Is there a gap in a four-state chain with the moves 01 ↔ 10 and 23 ↔ 31?

Each site of an infinite chain has the states |0⟩, |1⟩, |2⟩, |3⟩, and H = Σhᵢ, where hᵢ acts on 2 consecutive sites as P₁ + P₂ + P₃, with orthogonal projectors on
P₁: 2|01⟩ − |10⟩
P₂: 2|23⟩ − |31⟩
P₃: |02⟩
Bound Δ, the infimum of the positive spectrum over all finite defects and domain walls between zero-energy states.

All bounds are rounded outwards (lower ones down, upper ones up). The percentage width comes from the printed bounds, as does the percentage after “at least”, which is rounded down.

The moves conserve the counts N(1) + N(2) and N(3). Up to period 3, the repeating patterns on which no term acts are 0, 1, 2, 3, 03, 12, 003, 032, 033, 112, 122 and 132.

Upper bounds. H maps a finite defect in such patterns only to other shapes and positions of it, and any positive level among these is at least Δ. A search of hundreds of defects for low levels gave these examples:
- …000 2 333… and …000 31 333… form a closed class, which stays in place. On it 5H = [[9,−2], [−2,1]]. Here the lowest level is (5 − 2√5)/5 ≤ 0.1056.
- …000 230 333…, …000 310 333… and …000 301 333… form a closed class, which stays in place. On it 5H = [[9,−2,0], [−2,2,−2], [0,−2,4]]. Here the lowest level is (5 − √21)/5 ≤ 0.08349.
- …000 2300 333…, …000 3100 333…, …000 3010 333… and …000 3001 333… form a closed class, which stays in place. On it 5H = [[9,−2,0,0], [−2,2,−2,0], [0,−2,5,−2], [0,0,−2,4]]. Here the lowest level is at most 0.07844, a root of 125x⁴ − 500x³ + 625x² − 250x + 16.
- …111 023 000… reaches more than 1000 shapes. Keeping 3, 10, 40, 200, 1000 of them, always adding the narrowest neighbour (widths up to 4, 6, 10, 21, 46), and minimizing ⟨H²⟩/⟨H⟩, which ignores zero modes, gives Δ ≤ 1.12, 0.341, 0.0639, 0.05940, 0.05940.

On 3 sites, h₁+h₂ splits the strings on which it acts into connected classes:
001 010 100 (and 2 more with this spectrum): [[4,−2,0], [−2,5,−2], [0,−2,1]]/5, eigenvalues 0, 3/5, 7/5
002 (and 5 more with this spectrum): 1
012 102: [[4,−2], [−2,6]]/5, characteristic polynomial 5x² − 10x + 4, eigenvalues (5 − √5)/5, (5 + √5)/5
013 103 (and 5 more with this spectrum): [[4,−2], [−2,1]]/5, eigenvalues 0, 1
023 031: [[9,−2], [−2,1]]/5, characteristic polynomial 5x² − 10x + 1, eigenvalues (5 − 2√5)/5, (5 + 2√5)/5
230 301 310: [[4,0,−2], [0,4,−2], [−2,−2,2]]/5, eigenvalues 0, 4/5, 6/5

Lower bounds. Let εₘ be the least nonzero level of m consecutive terms with open ends. Terms more than 1 apart commute, so their products are ≥ 0, and ‖h‖ ≤ 1. Squaring the block and adding its translates, as Knabe did, then gives Δ ≥ (mεₘ − 1)/(m − 1), which no length below makes positive. More flexibly, a semidefinite program makes Σᵢⱼhᵢhⱼ/(m − |i − j|) − γΣhᵢ/m + Y⊗1 − 1⊗Y ≥ 0 on the block, where Y acts on the excited states of m − 1 terms, within each class of strings that they connect. Over all translates Y cancels and only distant products are missing, so H² ≥ γH and Δ ≥ γ.
m | largest matrix | εₘ ≥ | in the class of | unknowns in Y | γ | seconds
2 | 3 | 0.1055 | 023 | 3 | fails (≈ −0.097) | 0.02
3 | 6 | 0.0834 | 0230 | 30 | 0.0369 | 0.3
4 | 10 | 0.0698 | 01230 | 212 | 0.0578 | 1
5 | 20 | 0.0658 | 012300 | 1303 | 0.05916 | 7

What mattered at m = 5. Each version of that inequality is limited by a worst block state (uncertified), whose products at distance 0, 1, … add up to about the best γ, in units of its energy. With Y = 0 it has 46, 49, 4, 1, <1% of its energy on successive terms, whereas Y forces equal shares.
version | % of its energy in the leading parts of h | products by distance | γ
Y = 0 | P₂: 49, P₃: 46, P₁: 5 | 1.000, −1.154, ≈0, ≈0, ≈0 | none
no products beyond distance 1 | P₂: 48, P₃: 42, P₁: 10 | 1.000, −1.055 | none
full | P₃: 48, P₂: 41, P₁: 11 | 1.0000, −0.9899, 0.0459, 0.0029, 0.0002 | 0.05916

So 0.05916 ≤ Δ ≤ 0.05940, a width of 0.40% of the upper bound. The level ε₅ exceeds Δ by at least 10%.